A two-dimensional exciton moving across a magnetic field

An electron and a hole with mass ratio m_h/m_e = 1 have pseudomomentum K = 4 across a field B = 4, which puts their guiding centres K/B = 1 apart. In units with reduced mass and Coulomb coupling 1, their relative motion has H = ½p² + 2(x − 1)² + 2y² − 1/r. Enclose E, the lowest level with odd parity under y → −y, in the 2D continuum.

Bounds, including intermediate ones, are rounded outwards (lower ones down, upper ones up). Gaps and percentages come from the printed numbers.

Expanded, H = H₀ − 1/r with H₀ = ½p² + 2r² − 4x + 2. Its normal modes have Ω = 2 along x; Ω = 2 along y, with one quantum of 2 for the odd parity. So its spectrum in the sector starts at E₀ = 4.

Dropping the harmonic terms leaves the Coulomb level n = 3/2, so E ≥ −2/9. Giving 0.15p² to the attraction puts its level n = 3/2 at −(2/9)/0.3. Then H₀ − 0.15p² starts at 4·√0.7 ≥ 3.3466. Together, E ≥ 2.6058. From above, the trial function r e^(−λr) with n, abs(m) = 3/2, 1 has ⟨H⟩ = 0.5λ² − (2/3)λ + 2 + 10/λ², and λ = 2.3 gives E ≤ 5.0021.

To prove E ≥ ε, show that H − ε has no negative eigenvalue. For a share t of the kinetic energy, write H − ε = [t(p² + λ²)/2 − 1/r] + W. The bracket is diagonal in the Sturmians, which are Coulomb functions with the common exponent λ and ⟨1/r⟩ = 1. Its entries are tλn − 1, with n = radial nodes + |m| + ½, so only the first few are negative. If W ≥ 0, then W ≥ WP(PWP)⁻¹PW for any projector P (Aronszajn), and with P on a few Sturmians that leaves a finite matrix. For one function φ, with w = ⟨s, Wφ⟩ on each Sturmian s, the determinant changes sign, so that one negative eigenvalue is lifted, if ⟨φ, Wφ⟩ + Σw²/(tλn − 1) < 0. Sturmians left out of a table have w = 0.

Take t = 0.16, λ = 3 and ε = 2.94. Then H₀ − 0.08p² starts at 4·√0.84 ≥ 3.6660. That is at least ε + tλ²/2 = 3.66, so W ≥ 0. For the single Sturmian φ with n, abs(m) = 3/2, 1,
  Wφ = [3.78/r − 5.44 + 2r² − 4x]φ.
The table has each operator's element between s and φ at λ = 1. By scaling, w is their sum with the weights −5.44/3 ≈ −1.8133, 2/3³ ≈ 0.074074 and −4/3² ≈ −0.44444, plus 3.78 for s = φ.
s (n, abs(m)) | overlap | r² | x | w | tλn − 1 | w²/(tλn − 1)
3/2, 1 | 3/2 | 15/2 | 0 | 1.616 | −0.28 | −9.327
5/2, 1 | −√3/2 | −15√3/2 | 0 | 0.6081 | 0.2 | 1.849
5/2, 2 | 0 | 0 | 5√3/4 | −0.9622 | 0.2 | 4.629
7/2, 1 | 0 | 15√6/4 | 0 | 0.6804 | 0.68 | 0.6808
7/2, 2 | 0 | 0 | −√15/4 | 0.4303 | 0.68 | 0.2723
9/2, 1 | 0 | −3√10/4 | 0 | −0.1757 | 1.16 | 0.02661
The last column and ⟨φ, Wφ⟩ = 1.616 add up to −0.25 < 0. That lifts the bracket's only negative entry, so E ≥ 2.94.

Now P takes all Sturmians with n ≤ N. The upper bound is Rayleigh–Ritz's in the same shells, with its own λ, and both are checked in interval arithmetic.
N | functions | λ | t | lower | upper | gap/binding | seconds, given λ
3/2 | 1 | 2.9 | 0.167 | 2.94 | 5.1 | 2.4 | 0.03
5/2 | 3 | 3.5 | 0.118 | 3.033 | 3.77 | 0.82 | 0.04
7/2 | 6 | 4 | 0.092 | 3.074 | 3.34 | 0.30 | 0.02
11/2 | 15 | 4 | 0.0898 | 3.0977 | 3.130 | 0.036 | 0.05
15/2 | 28 | 4 | 0.08952 | 3.10059 | 3.1031 | 0.0028 | 0.06
21/2 | 55 | 5 | 0.06187 | 3.100802 | 3.100889 | 9.7e-5 | 0.1
29/2 | 105 | 6 | 0.0449 | 3.1008475 | 3.10085115 | 4.1e-6 | 0.2
41/2 | 210 | 6 | 0.044 | 3.1008509898 | 3.1008509910 | 1.3e-9 | 0.1
The binding energy obeys 0.8991490090 ≤ E₀ − E ≤ 0.8991490102, and relative gaps use its lower end. The earlier lower bounds fall short of the best upper one by 370% (free atom), 55% (shared kinetic energy) and 18% (one-function projection).

Keeping only the lowest angular momenta, at N = 21/2 and the same λ, with t searched afresh:
max abs(m) | its weight in ψ at N = 41/2 (uncertified) | lower | upper
1 | 0.5023 | 2.79 | 4.7
2 | 0.3646 | 3.045 | 3.57
3 | 0.1095 | 3.094 | 3.22
4 | 0.0205 | 3.1003 | 3.122
5 | 0.0028 | 3.10076 | 3.1038

The best Ritz function's moments (uncertified), with the first trial's in brackets, are ⟨1/r⟩ ≈ 0.964 (1.53), ⟨x²⟩ ≈ 0.980 (0.236), ⟨y²⟩ ≈ 0.691 (0.709) and ⟨x⟩ ≈ 0.851 (0).

Other levels, bounded the same way:
sector | level | lower | upper | level − E ≥ | ≤
even in y | 1 | 0.02091 | 0.02092 | −3.07995 | −3.07993

Varying K/B, which leaves E₀ the same:
K/B | binding at least | at most
0.1 | 1.31908 | 1.31909
0.6 | 1.13924 | 1.13925
1 | 0.89914 | 0.89915
1.3 | 0.73489 | 0.73491